Resonant atoms and molecules on the diamond chain at filling 2

Each site of the infinite diamond chain (each hub A is linked to the next through two B sites, which share a rung) holds any number of atoms a and molecules b, with n = n_a + 2n_b. An A site (1/3 of all) has 4 side bonds, and a B site has 2 side bonds and 1 rung bond.
H = −Σ_side K_ij − 2 Σ_rung K_ij + Σ u_i, with K_ij = a_i†a_j + ½b_i†b_j + h.c. and u = 15n(n − 1) + 15n_b − (15/2)(b†a² + h.c.).
Bound e, the lowest energy per site at mean density ⟨n⟩ = 2.

Bounds and percentage ranges are rounded outwards (lower ends down, upper ends up), and the tail's coefficients down. Gaps and other percentages come from the printed numbers.

Anderson's bound writes H as a sum of overlapping cluster Hamiltonians h, each at least its lowest level. A chemical potential handles the density: replacing u by v = u − 30n shifts e by −60. Each h conserves N = Σ n, so small N can be diagonalized (levels at or near the minimum are rounded down, to certified floors). For the tail of large N, h is bounded by a sum of one-site floors, since ±K_ij ≤ n_i + n_j, and b†a² + h.c. ≤ 4n_b + ¼n_a(n_a − 1) gives u ≥ −(165/8)n + (105/8)n².
A side bond, from A to B, has h = −K₁₂ + ¼v₁ + ¼v₂. For N = 0…6 the lowest levels are 0, −8.5, −15.539, −18.223, −18.7606, −14.737, −8.028. For whole n the floor is 3.28125n² − 13.657n ≥ 9n − 38.44 on A and 3.28125n² − 13.657n ≥ 9n − 38.44 on B, so h ≥ 9N − 76.88, which is at least −13.88 from N = 7 on.
A rung bond has h = −2K₁₂ + ½(v₁ + v₂). For N = 0…6 the lowest levels are 0, −17, −31.079, −36.445, −37.5211, −29.473, −16.055. For whole n the floor is 6.5625n² − 27.3125n ≥ 20n − 84.25 on each end, so h ≥ 20N − 168.5, which is at least −28.5 from N = 7 on.
So e ≥ 60 + 4/3 × (−18.7606) + 1/3 × (−37.5211) ≥ 22.478.

For the star of bonds around an A site, let h be 0.8u − 29.8n at the centre, plus the mean of 0.28u − 8.8n − 2.12K over its 4 side neighbours. For N = 0…13 the lowest levels are 0, −29.841, −40.212, −42.77, −45.17, −47.401, −49.426, −50.379, −51.065, −51.503, −51.6521, −50.78, −49.554, −48.006, and none is below −46.088 from there to N = 20. For whole n the floor is 10.5n² − 48.42n ≥ 4.2n − 63.36 on the centre and 0.91875n² − 4.17375n ≥ 4.2n − 18.9 on each of 4 tips, so h ≥ 4.2N − 138.96, which is at least −50.76 from N = 21 on.
For the star of bonds around a B site, let h be 0.68u − 25.7n at the centre, plus the mean of 0.1u − 3.3n − 0.94K over its 2 side neighbours, plus 0.18u − 6.3n − K for its rung neighbour. For N = 0…11 the lowest levels are 0, −25.77, −35.319, −41.66, −43.868, −45.68, −47.225, −47.854, −48.1802, −47.5, −46.433, −44.547, and none is below −42.196 from there to N = 17. For whole n the floor is 8.925n² − 41.665n ≥ 4.5n − 58.17 on the centre, 0.65625n² − 3.15125n ≥ 4.5n − 22.2825 on each of 2 tips and 2.3625n² − 11.0125n ≥ 4.5n − 25.275 on one tip, so h ≥ 4.5N − 128.01, which is at least −47.01 from N = 18 on.
The stars add up to H with u replaced by u − 36.4n, so e ≥ 72.8 + 1/3 × (−51.6521) + 2/3 × (−48.1802) ≥ 23.462.

Trial states bound e from above. The best Gutzwiller product of one-site states that was found has probabilities P(0), P(1), … ≈ <0.001, 0.030, 0.941, 0.029, <0.001, … with |⟨a⟩| = 0.48 and |⟨b⟩| = 0.02 on A, and <0.001, 0.030, 0.941, 0.029, <0.001, … with |⟨a⟩| = 0.48 and |⟨b⟩| = 0.02 on B. From its unrounded amplitudes, on-site energy 25.37884 and hopping −0.91378 give e ≤ 24.466. Products of clusters of 2 and 1 sites, holding all the rung bonds, give 24.154. A pair gas starts from n = 2 everywhere, each site in its lowest state, with energy 24.51. Exciting a bond to the normalized first-order correction to its two sites costs Δ = 29.38, with matrix element τ = 2.818 and 5.637 on side and rung bonds. Let ψ be the square root of a distribution that excites disjoint bonds with weight y² each, y = 0.089 and 0.18. As ψ ≥ 0 and no off-diagonal element of H is positive, other hops can be dropped, and a bond that is excited with probability w adds at most w(Δ − 2τ/y). The monomer–dimer recursion gives w ≥ 0.007391 and 0.03045. With 4/3 and 1/3 bonds per site that adds at most −0.672, so e ≤ 23.838. Matrix-product states of bond dimension 2, 4, 8 and 12 give 24.043, 23.632, 23.616 and 23.614.

In the table, a cluster's bonds first have equal weights within a class, each with its share of its ends. Then each u, n and bond gets its own weight. The chemical potential is optimized for every entry. Sectors up to the listed N (lower for a row's smaller clusters) are certified one by one, on symmetric states, which hold the lowest level by Perron–Frobenius. A star's rim is the bonds among its tips. An asterisk means that the tail's floor is reached, so a higher N could do better. Gaps from the reweighted bounds to 23.614 are relative to T = 1.99, the size of the hopping energy in the matrix-product state.
clusters | sites | N ≤ | states in the largest sector | e ≥ (equal) | e ≥ (reweighted) | gap | seconds
bonds | 2, 2 | 18 | 385 | 22.478 | 22.478 | 57% | 0.5
pairs of adjacent bonds of one class + rung bonds | 3, 3, 2 | 11 | 458 | 22.842 | 22.909 | 35% | 0.5
triangles | 3 | 11 | 458 | 23.144 | 23.144 | 24% | 0.1
two triangles on one bond | 4 | 14 | 4036 | 23.396 | 23.396 | 11% | 0.6
stars | 5, 4 | 22 | 70685 | 23.340 | 23.463 | 7.6% | 52
stars with their rims | 5, 4 | 18 | 48842 | 23.404 | 23.475* | 7.0% | 15

For the stars with their rims, leaving the weights of n, of u or of the bonds unoptimized gives 23.416, 23.411 or 23.413. With all weights free, also making equivalent sites agree on every P(n) up to n = 5 gives 23.489. Thus 23.489 ≤ e ≤ 23.614, and the Gutzwiller bound is too high by 42% to 50% of T.

With the hopping scaled by s, using reweighted two triangles on one bond:
s | e ≥ | Gutzwiller e ≤
1/4 | 24.453 | 24.510
1/2 | 24.266 | 24.510
3/4 | 23.923 | 24.510
5/4 | 22.674 | 24.017
3/2 | 21.766 | 23.259
2 | 19.503 | 21.213
As e is concave in s, the true hopping energy at s = 1 is at least (21.766 − 23.614)/0.5 = −3.696 and at most (23.614 − 24.266)/0.5 = −1.304.